Extinction rate of a population with infection, erosion and death by crowding

Each site of an infinite chain is empty (0) or holds a particle (1). Strings of adjacent sites change as follows:
1 → 0 at rate 1
10 → 11 and 01 → 11 at rate 1 each
10 → 00 and 01 → 00 at rate 2 each
111 → 101 at rate 1
Bound the gap α above the empty state: the supremum of the rates at which the mean particle number decays exponentially from every finite start.

Bounds are rounded outwards (lower ones down, upper ones up). Percentages come from the printed bounds.

Let [w] count the occurrences of a pattern w, with * for any site, and let a prime denote the expected rate of change. Empty sites can be eliminated, as in [10] = [1] − [11]. Then
[1]′ = −3[1] + 2[11] − [111]
[11]′ = 2[1] − 8[11] + 2[1*1]
[1*1]′ = 2[11] − 10[1*1] + 2[111] + 2[1**1] + [1*11] + [11*1] − 2[1111]
[111]′ = 2[11] + 2[1*1] − 12[111] + [1*11] + [11*1]

Lower bounds. These equations need not close. It is enough to find a combination F, at least a multiple of the particle number, with F′ ≤ −γF in every finite configuration; then α ≥ γ.
- F = [1] has F′ = −3[1] + 2[11] − [111]. On the configurations 1, 11, 101, 111, 1001, 1011, 1101, 1111, −F′/F is 3.00, 2.00, 3.00, 2.00, 3.00, 2.33, 2.33, 2.00. In general −F′ − 2F = [010] ≥ 0, so α ≥ 2.
- F = 20[1] + 6[11] + [1*1] − 2[111] = 20[1] + 5[11] + [011] + [101] has F′ = −48[1] − 10[11] − 2[1*1] + 6[111] + 2[1**1] − [1*11] − [11*1] − 2[1111]. On the configurations 1, 11, 101, 111, 1001, 1011, 1101, 1111, −F′/F is 2.40, 2.30, 2.39, 2.25, 2.35, 2.31, 2.31, 2.25. In general −F′ − 2.22F = 0.16[01] + 1.44[010] + 2[0001] + 0.22[0011] + [0101] + 1.5[0110] + 0.78[1010] + 0.5[1111] ≥ 0, so α ≥ 2.22.

Upper bounds. Ending the process once its particles span more than 3 sites only speeds the decay. The shapes 1, 11, 101, 111 then have the generator G = [[−7,2,0,0], [6,−8,0,2], [10,0,−14,2], [0,6,2,−10]]. The vector f = (2, 4, 2, 4) has −Gf = (6, 12, 0, 12) ≤ 3.00f, so α ≤ 3.00. Widths 2, 4, 6, 9, 12 with f optimized give 4.01, 2.57, 2.352, 2.3140, 2.31192 (the last in 4 s).

An F with F′ ≥ −γF likewise gives α ≤ γ. Linear programs over the patterns up to each length, verified in integers, give:
length | α ≥ | α ≤ | seconds
1 | 2.00 | 3.00 | 0.2
2 | 2.00 | 2.44 | 0.2
3 | 2.242 | 2.3198 | 0.2
4 | 2.282 | 2.3124 | 0.2
5 | 2.298 | 2.31191 | 0.4
6 | 2.3067 | 2.31183 | 0.8
8 | 2.31109 | 2.31182 | 15

So 2.31109 ≤ α ≤ 2.31182, a width of 0.032% of the upper bound. Counts of single sites reach 87% of the upper bound.